The magnetization curve of the spin-(½, 5/2) Heisenberg dimerized J₁–J₂ chain

Each cell n ∈ ℤ has spins aₙ and bₙ of lengths ½ and 5/2 (ħ = 1), and

H = H₀ − h Sᶻ_total, with H₀ = Σₙ [aₙ·bₙ − bₙ·aₙ₊₁ + 2 (aₙ·aₙ₊₁ + bₙ·bₙ₊₁)].

Bound M, the ground state's Sᶻ per cell, for h ≥ 0.

Bounds on energies, M and h are rounded outwards (lower ones down, upper ones up). Widths come from the printed bounds.

Let e(h) be the ground-state energy per cell. At h = 12, the translates of

K = a₂·b₂ + 0.5 b₁·a₂ − 1.5 b₂·a₃ + 2 a₂·a₃ + 2 b₁·b₂ − 6 aᶻ₂ − 6 aᶻ₃ − 6 bᶻ₁ − 6 bᶻ₂

add up to H. The lowest sectors of K begin at −28.155 for total Sᶻ = 2 (16 states), −29.650 for 3 (12), −29.354 for 4 (8) and −27.154 for 5 (4). So e(12) ≥ −29.650.

Below, L ≤ e comes in the same way from clusters of up to six spins, with the best added operator that cancels between translates. These are separate certificates, which are not printed, and L(12) = −28.769 improves on the bound from K. A matrix-product state with ⟨H₀⟩ ≤ ε and magnetization m (both rounded safely) gives e ≤ U = ε − hm, rounded up. Reversing all spins shows that M ≥ 0 for h > 0. A ground state at h is a trial state at h′, so (h′ − h)M ≤ U(h) − L(h′), and the best h′ on each side gives the last column. A cluster certificate proves M = 3 for h > 20.307.

h | ε | m | U | L | proved M
0 | −17.4466 | 0 | −17.4466 | −18.039 | within ±0.38
2 | −17.1582 | 0.2742 | −17.7066 | −18.204 | 0 to 0.67
4 | −16.2059 | 0.5908 | −18.5691 | −19.029 | 0.18 to 1.00
6 | −14.5987 | 0.9124 | −20.0731 | −20.556 | 0.52 to 1.33
8 | −12.4226 | 1.2236 | −22.2114 | −22.725 | 0.82 to 1.63
10 | −9.7735 | 1.5183 | −24.9565 | −25.465 | 1.11 to 1.91
12 | −6.686 | 1.7991 | −28.2752 | −28.769 | 1.40 to 2.18
14 | −3.1451 | 2.0716 | −32.1475 | −32.642 | 1.68 to 2.41
16 | 0.8923 | 2.3408 | −36.5605 | −36.982 | 1.95 to 2.61
18 | 5.4979 | 2.6116 | −41.5109 | −41.769 | 2.26 to 2.80
20 | 11.0957 | 2.9057 | −47.0183 | −47.103 | 2.62 to 2.991
22 | 13 | 3 | −53 | −53 | 3

The trial magnetization rises at every step of this grid until it saturates.

At h = 10, the rows 8 and 12 give (−22.725 + 24.9565)/2 ≤ M ≤ (−24.9565 + 28.769)/2. That interval depends on the cluster (a run of sites in the order a₁, b₁, a₂, …) as follows.

best of up to three clusters of each length, by the sum of both L | L(8) | L(12) | M(10) | width, as a part of saturation | time
a₁…b₂ | −24.149 | −29.65 | 0.40 to 2.35 | 65% | 0.3 s
b₁…b₃ | −22.777 | −28.78 | 1.08 to 1.92 | 28% | 3 s
first table (up to 6 spins) | −22.725 | −28.769 | 1.11 to 1.91 | 27% | 14 s

The rounded table can't prove an exactly flat plateau, but it limits how wide one can be. A state of magnetization M has ⟨H₀⟩ ≥ L + hM for every row of the first table. To be a ground state it must lie at or below every trial energy, which is possible only between the fields listed here for chosen values of M.

M | ⟨H₀⟩ ≥ | lowest h | highest h
0 | −18.039 | 0 | (−16.2059 + 18.039)/0.5908 ≤ 3.11
1 | −14.556 | (−14.556 + 16.2059)/(1 − 0.5908) ≥ 4.03 | (−9.7735 + 14.556)/(1.5183 − 1) ≤ 9.23
2 | −4.642 | (−4.642 + 9.7735)/(2 − 1.5183) ≥ 10.65 | (0.8923 + 4.642)/(2.3408 − 2) ≤ 16.24